Local energies of the XX ladder

Each cell n ∈ ℤ has two spins ½, with Pauli matrices (Xₙ, Yₙ, Zₙ) and (X′ₙ, Y′ₙ, Z′ₙ), and

H = Σₙ [XₙXₙ₊₁ + YₙYₙ₊₁ + X′ₙX′ₙ₊₁ + Y′ₙY′ₙ₊₁ + 1.5 (XₙX′ₙ + YₙY′ₙ)].

Bound the ground-state energy per cell, e, by Barta's inequality with Jastrow functions.

Bounds are rounded outwards (lower ones down, upper ones and ⟨H⟩ up), but a fraction's decimal after ≈ is rounded to the nearest. Gaps come from the printed bounds.

Turning sites 1, 2′, 3, 4′, … by π about z leaves no positive off-diagonal element. The ground state is then nonnegative, so for any ψ > 0, e is an average of the local energy Hψ/ψ per cell over configurations, and at least its minimum. A pattern lists the sites in the order 1, 1′, 2, … and repeats.

For ψ = 1 the local energy is 0 on ↑↑, −3 on ↑↓, −3.5 on ↑↑↑↓, −4 on ↑↑↓↓, −7 on ↑↓↓↑, −14/3 on ↑↑↑↓↓↑ and −17/3 on ↑↓↑↓↓↑, and a search of all patterns finds nothing lower than −7.

For ψ = Πₙ u^((1/2) ZₙZ′ₙ) v^((1/2) Z′ₙZₙ₊₁), lowering Zₙ and raising Zₙ₊₁ multiplies ψ by u^(−Z′ₙ + Z′ₙ₊₁) v^(−Z′ₙ₋₁ + Z′ₙ); lowering Z′ₙ and raising Z′ₙ₊₁, by u^(−Zₙ + Zₙ₊₁) v^(−Zₙ₊₁ + Zₙ₊₂); lowering Zₙ and raising Z′ₙ, by v^(−Z′ₙ₋₁ + Zₙ₊₁) (with the values before the move).

pattern | local energy | at u = 25/24, v = 20/17
↑↑ | 0 | 0.0000
↑↓ | −3v² | −4.1522
↑↑↑↓ | −3.5 | −3.5000
↑↑↓↓ | −4u⁻²v² | −5.1023
↑↓↓↑ | −3v⁻² − 4u²v⁻² | −5.3034
↑↑↓↑↑↓ | −2 − (4/3)(v² + u²) | −5.2922
↑↓↑↓↓↑ | −2 − v⁻² − (4/3)(u²v⁻² + u²) | −5.2145

Each piece of the local energy depends on at most five consecutive spins, so a configuration is a path through overlapping words, and the lowest is a cycle. The table shows a few, including the lowest from a search of them all, the pattern ↑↓↓↑, so e ≥ −5.3034.

For ψ = Πₙ u^((1/2) ZₙZ′ₙ) v^((1/2) (ZₙZₙ₊₁ + Z′ₙZ′ₙ₊₁)) w^((1/2) Z′ₙZₙ₊₁), lowering Zₙ and raising Zₙ₊₁ multiplies ψ by u^(−Z′ₙ + Z′ₙ₊₁) v^(−Zₙ₋₁ + Zₙ₊₂) w^(−Z′ₙ₋₁ + Z′ₙ); lowering Z′ₙ and raising Z′ₙ₊₁, by u^(−Zₙ + Zₙ₊₁) v^(−Z′ₙ₋₁ + Z′ₙ₊₂) w^(−Zₙ₊₁ + Zₙ₊₂); lowering Zₙ and raising Z′ₙ, by v^(−Zₙ₋₁ + Z′ₙ₋₁ − Zₙ₊₁ + Z′ₙ₊₁) w^(−Z′ₙ₋₁ + Zₙ₊₁).

pattern | local energy | at u = 17/21, v = 19/21, w = 21/22
↑↑ | 0 | 0.0000
↑↓ | −3v⁻⁴w² | −4.0792
↑↑↑↓ | −1.5 − 2v² | −3.1372
↑↑↓↓ | −4u⁻²v²w² | −4.5526
↑↓↓↑ | −3v⁴w⁻² − 4u²v²w⁻² | −4.5613
↑↑↑↓↓↓ | −(4/3)u⁻² − (7/3)w⁻² | −4.5954
↑↓↑↓↓↑ | −2 − v⁴w⁻² − (4/3)(u²w⁻² + u²) | −4.5682
↑↓↑↓↓↑↓↑ | −3 − 2u²v⁻² | −4.6011

With words of seven spins, the search finds no cycle below the pattern ↑↓↑↓↓↑↓↑, so e ≥ −1661/361 ≈ −4.6011.

A matrix-product state of bond dimension 32 gives e ≤ −4.157. Each row below optimizes one factor for every product of z components of its type and of even degree. Distances count places in the order above. The factors printed above were simplified, so a row of the same type can do better. A gap is the distance to −4.157 as a fraction of |e| ≈ 4.157.

products | factors | e ≥ | gap | some lowest patterns | ⟨H⟩ in ψ | time
pairs, distance ≤ 1 | 2 | −5.237 | 26% | ↑↑↓↓, ↑↓↓↑, ↑↑↓↑↑↓ | −3.374 | 0.01 s
pairs, distance ≤ 2 | 4 | −4.592 | 10% | ↑↑↓↓, ↑↓↓↑, ↑↑↑↓↓↓ | −3.861 | 0.01 s
pairs, distance ≤ 3 | 6 | −4.437 | 6.7% | ↑↑↓↓, ↑↓↓↑, ↑↓↑↓↓↑↓↑ | −3.891 | 0.03 s
pairs, distance ≤ 4 | 8 | −4.400 | 5.8% | ↑↑↓↓, ↑↓↓↑, ↑↑↑↑↓↓↓↓ | −3.932 | 0.03 s
pairs, distance ≤ 5 | 10 | −4.399 | 5.8% | ↓↑, ↑↑↓↓, ↑↓↓↑ | −3.928 | 0.1 s
pairs, distance ≤ 6 | 12 | −4.356 | 4.8% | ↑↓, ↓↑, ↑↑↓↓ | not computed | 0.6 s
degree ≤ 4, distance ≤ 3 | 8 | −4.418 | 6.3% | ↑↑↓↓, ↑↓↓↑, ↑↑↓↓↑↓ | −3.838 | 0.05 s
degree ≤ 4, distance ≤ 4 | 16 | −4.341 | 4.4% | ↑↓, ↑↑↓↓, ↑↓↓↑ | −3.979 | 0.1 s

So local energies and that state give −4.341 ≤ e ≤ −4.157. The lower bound comes from the optimized factors of the row “degree ≤ 4, distance ≤ 4”, by a separate certificate that is not printed. For comparison, locally translation-invariant density matrices on eight spins give e ≥ −4.287 (0.9 s), a gap of 0.130, which is 1.4 times narrower than the 0.184 of local energies. Altogether, with those density matrices, −4.287 ≤ e ≤ −4.157.